Vibrational levels v = 0 to 6 of ⁸⁷Rb²⁹Si

The ⁴Σ⁻ state of ⁸⁷Rb²⁹Si, not rotating and with electron spin ignored, is modelled in cm⁻¹ on the whole line by

H = −0.6709 d²/dx² + V, V = 11290y² − 200y³ + 800y⁴ − 200y⁵, y = 1 − e⁻ˣ < 1.

Here x = 0.93(r − 3.215) for a bond length r in Å, and the reduced mass 21.731 u gives the kinetic coefficient K = 0.6709. V was fitted to CCSD(T)/def2-TZVPP energies from 2.90 to 3.80 Å (rms error 1 cm⁻¹ about its unrounded minimum) and made to keep a single well outside that range; the rounded numbers define H.

Enclose the eigenvalues E₀ < … < E₆. Could a single Morse curve have these 7 levels? All claims are about this model, not about experiment.

Bounds, including derived ones and any figure marked "at least", are rounded outwards (lower ones down, upper ones up). Unless stated otherwise, widths and differences come from the printed numbers.

A lower bound on E₆ from a trial function needs one on E₇ first. The Morse curve M = 11350(y − 0.0004)² − 3 lies under V, since V − M ≈ 2.998 + 9.08y − 60y² − 200y³ + 800y⁴ − 200y⁵ is never negative for y ≤ 1 (Sturm's theorem). Its levels, 174.4549(v + ½) − 0.6709(v + ½)² − 3, are lower bounds by the min–max principle: E₀ ≥ 84.0, E₁ ≥ 257.1, E₂ ≥ 428.9, E₃ ≥ 599.3, E₄ ≥ 768.4, E₅ ≥ 936.2, E₆ ≥ 1102.6 and E₇ ≥ 1267.6.

As trial functions take φ_v = exp(−(129.53 − v)x − 130.1e⁻ˣ) L_v^(259.06 − 2v)(260.2e⁻ˣ), with L a Laguerre polynomial. They are the eigenfunctions of a Morse curve close to 11356(y − 0.000538)², and their mean energies ε and variances σ² are rational. Kato's inequalities, ε − σ²/(β − ε) ≤ E_v ≤ ε + σ²/(ε − α) for E_(v−1) ≤ α < ε < β ≤ E_(v+1), pass each level's best bound so far to its neighbour. Going down, the first step is 1105.22254 − 3.3720/(1267.6 − 1105.22254) for E₆. Going up from E₀ ≤ 86.8984, the first step is 259.72256 + 0.9119/172.82416 for E₁.

v | ε | σ² | lower | upper
0 | 86.89834 | 0.4429 | 86.8957 | 86.8984
1 | 259.72256 | 0.9119 | 259.7172 | 259.7279
2 | 431.30816 | 1.005 | 431.3022 | 431.3141
3 | 601.65303 | 0.9658 | 601.6473 | 601.6587
4 | 770.75508 | 1.099 | 770.7485 | 770.7616
5 | 938.61226 | 1.7655 | 938.6016 | 938.6228
6 | 1105.22254 | 3.3720 | 1105.2017 | 1105.2428

Lehmann's method uses all functions at once: if (H − λ)(H − 1267.6) is negative on a j-dimensional space, at least j levels lie between λ and 1267.6, and as at most 7 lie below that, E_(7−j) > λ. Take exp(−(123.53 + k)x − 130.1e⁻ˣ) for k = 0, …, N − 1, which span φ₀ to φ₆ at N = 7. With Ritz values from above, the widths for some of the levels, in parts per million of the fundamental (172.8 cm⁻¹), are as follows. The first row is the table above, and the others are taken before rounding. Only the first row's time includes optimizing the exponents.

functions | E₀ | E₁ | E₃ | E₄ | E₅ | E₆ | time
one each | 16 | 62 | 66 | 76 | 120 | 240 | 700 ms
N = 7 | <0.001 | 0.010 | 2.6 | 9.2 | 25 | 110 | 6 ms
N = 11 | <0.001 | <0.001 | <0.001 | <0.001 | 0.0018 | 0.30 | 10 ms
N = 15 | <0.001 | <0.001 | <0.001 | <0.001 | <0.001 | <0.001 | 10 ms

For v = 2 and 3, ε is provably below E_v (by up to 0.00042), so the mean alone would have been a false upper bound. The best of these enclosures for ⁸⁷Rb²⁹Si, rounded outwards, are:

v | E_v | E_v − 2E_(v−1) + E_(v−2)
0 | [86.89610, 86.89611] | –
1 | [259.72187, 259.72188] | –
2 | [431.30842, 431.30843] | [−1.23924, −1.23920]
3 | [601.65345, 601.65346] | [−1.24154, −1.24150]
4 | [770.75467, 770.75468] | [−1.24383, −1.24379]
5 | [938.60986, 938.60987] | [−1.24605, −1.24601]
6 | [1105.21683, 1105.21684] | [−1.24824, −1.24820]

A Morse spectrum has equal second differences, so these levels are not one. Extrapolating it from the lowest three gives 15E₂ − 24E₁ + 10E₀ for v = 6. That lies in [1105.26218, 1105.26267], and is too high by at least 0.045 cm⁻¹.

Gaps and ratios use the printed bounds unless stated. Intermediate decimals and uncertified values are each rounded from full precision.